A one-dimensional complex A₃B₂ with contact forces

The real line holds three bosons A of mass 4 and charge −1 and two bosons B of mass 5 and charge 1. H = Σpᵢ²/2mᵢ + Σgᵢⱼδ(xᵢ − xⱼ) over ten pairs (ħ = 1), with the charges' products g(AA) = 1, g(AB) = −1 and g(BB) = 1. Is A₃B₂ stable, and where is the bottom E of its spectrum?

Decimal bounds, including those on the margin of stability, are rounded outwards (lower ones down, upper ones up). Percentages come from the printed bounds.

A pair of reduced mass μ has the cusp exp(−κ|x|), with κ = −μg: κ(AA) = −1 × 2 = −2, κ(AB) = 1 × 20/9 = 20/9 and κ(BB) = −1 × 5/2 = −5/2. So AB is bound at −½ × 20/9 × 1 = −10/9.

Hall–Post: the internal kinetic energy is the sum of the pairs' relative ones with weights (mᵢ + mⱼ)/22, and each weight divides that pair's energy. Dropping the AA and BB repulsion leaves E ≥ −6 × (10/9)/(9/22) = −440/27 ≥ −16.2963.

Barta: E is at least the least Hψ/ψ of any positive ψ. The product ψ of the ten cusps cancels every δ, and decays in each gap at the rate a = Σκ of the pairs spanning it. With vᵢ = −∂ᵢ ln ψ/mᵢ, the six orderings up to reflection have
ordering | a | v | Hψ/ψ = −Σ½mv² | probability, rounded to sum to 1
AAABB | 4/9, 44/9, 40/3, 25/6 | −1/9, −10/9, −19/9, 11/6, 5/6 | −2/81 − 200/81 − 722/81 − 605/72 − 125/72 = −2327/108 | 0.0001
AABAB | 4/9, 44/9, 1/6, 25/6 | −1/9, −10/9, 17/18, −1, 5/6 | −2/81 − 200/81 − 1445/648 − 2 − 125/72 = −2741/324 | 0.0056
AABBA | 4/9, 44/9, 1/6, 4/9 | −1/9, −10/9, 17/18, −1/18, 1/9 | −2/81 − 200/81 − 1445/648 − 5/648 − 2/81 = −1541/324 | 0.0524
ABAAB | 4/9, 1/6, 1/6, 25/6 | −1/9, 1/18, 0, −1, 5/6 | −2/81 − 5/648 − 2 − 125/72 = −407/108 | 0.1641
ABABA | 4/9, 1/6, 1/6, 4/9 | −1/9, 1/18, 0, −1/18, 1/9 | −2/81 − 5/648 − 5/648 − 2/81 = −7/108 | 0.7691
BAAAB | 25/6, 1/6, 1/6, 25/6 | −5/6, 1, 0, −1, 5/6 | −125/72 − 2 − 2 − 125/72 = −269/36 | 0.0087
The least value, in AAABB, proves E ≥ −2327/108 ≥ −21.5463. The probabilities go as 1/Πa, halved for ABABA and BAAAB with no separate mirror image, and averaging with their unrounded values gives E ≤ −1.0317.

The v need not be a gradient. Squaring ∂ᵢ + mᵢvᵢ proves E ≥ −max Σ½mv² whenever the separation speeds of two neighbours, before and after their exchange, add up to at least −2g: −2 for AA, 2 for AB and −2 for BB. The optimum rounds to this, with v reversed and negated in mirror images.
ordering | v | Σ½mv²
AAABB | 0, −0.09, −1.09, 0.94, 0 | 4.6014
AABAB | −0.11, −1.11, 0.06, 0.03, 0.91 | 4.56945
AABBA | −0.03, −1.03, 0.63, −0.37, 0.75 | 4.5831
ABAAB | −0.84, −0.28, 0.55, −0.45, 0.89 | 4.59745
ABABA | −1, −0.34, 0, 0.34, 1 | 4.578
BAAAB | −0.64, 0.8, 0, −0.8, 0.64 | 4.608
In AABBA, for instance, AA has 2 × (−1) = −2, AB has 1.66 + 0.34 = 2 with ABABA, BB has 2 × (−1) = −2 and BA has 1.12 + 0.88 = 2 with AABAB. Hence E ≥ −4.608.

For an upper bound, let the rate in a gap depend freely on the two groups that it separates: a = 2.1 for A–A₂B₂, 4.3 for B–A₃B, 5.7 for A₂–AB₂, 2.6 for AB–A₂B and 10.6 for B₂–A₃.
ordering | probability, rounded to sum to 1 | v | Σ½mv² | contacts Σga
AAABB | 0.0297 | −0.525, −0.9, −1.225, 1.26, 0.86 | 10.99 | 2.1 + 5.7 − 10.6 + 4.3 = 1.5
AABAB | 0.1210 | −0.525, −0.9, 0.62, −0.425, 0.86 | 5.343 | 2.1 − 5.7 − 2.6 − 4.3 = −10.5
AABBA | 0.2477 | −0.525, −0.9, 0.62, 0.1, 0.525 | 3.709 | 2.1 − 5.7 + 2.6 − 2.1 = −3.1
ABAAB | 0.2652 | −0.525, −0.1, 0, −0.425, 0.86 | 2.787 | −2.1 − 2.6 + 2.6 − 4.3 = −6.4
ABABA | 0.2716 | −0.525, −0.1, 0, 0.1, 0.525 | 1.153 | −2.1 − 2.6 − 2.6 − 2.1 = −9.4
BAAAB | 0.0648 | −0.86, 0.425, 0, −0.425, 0.86 | 4.421 | −4.3 + 2.6 + 2.6 − 4.3 = −3.4
The unrounded entries give E ≤ −3.2347, and sums of 3, 8 and 24 such functions, with identical particles told apart and then symmetrized, give −3.3939, −3.4962 and −3.5508 (5.3 s).

Against E ≤ −3.5508, relative gaps are 359% for Hall–Post, 507% for Barta and 29% for the unrounded v, whose bound is −4.5883 (9 ms). Dropping the AA repulsion lowers that to −7.327. Dropping the BB repulsion lowers that to −5.670. Uncertified, the optimum's multipliers (and the trial state) give probability 0.182 (0.251) to ABAAB, 0.269 (0.233) to AABBA and 0.100 (0.219) to ABABA, the trial state's three likeliest orderings, while ⟨δ⟩ is 0.22 (0.60) for AA, 1.69 (1.60) for AB and 0.30 (0.74) for BB.

The same bound on the fragments gives thresholds of at least −3.5143 for A + A₂B₂, at least −3.0172 for AB + A₂B, at least −2.4147 for B + A₃B, at least −2.0529 for A₂ + AB₂ and 0 for B₂ + A₃. So A₃B₂ is stable, by at least 0.0365, or about 1.0% of |E|.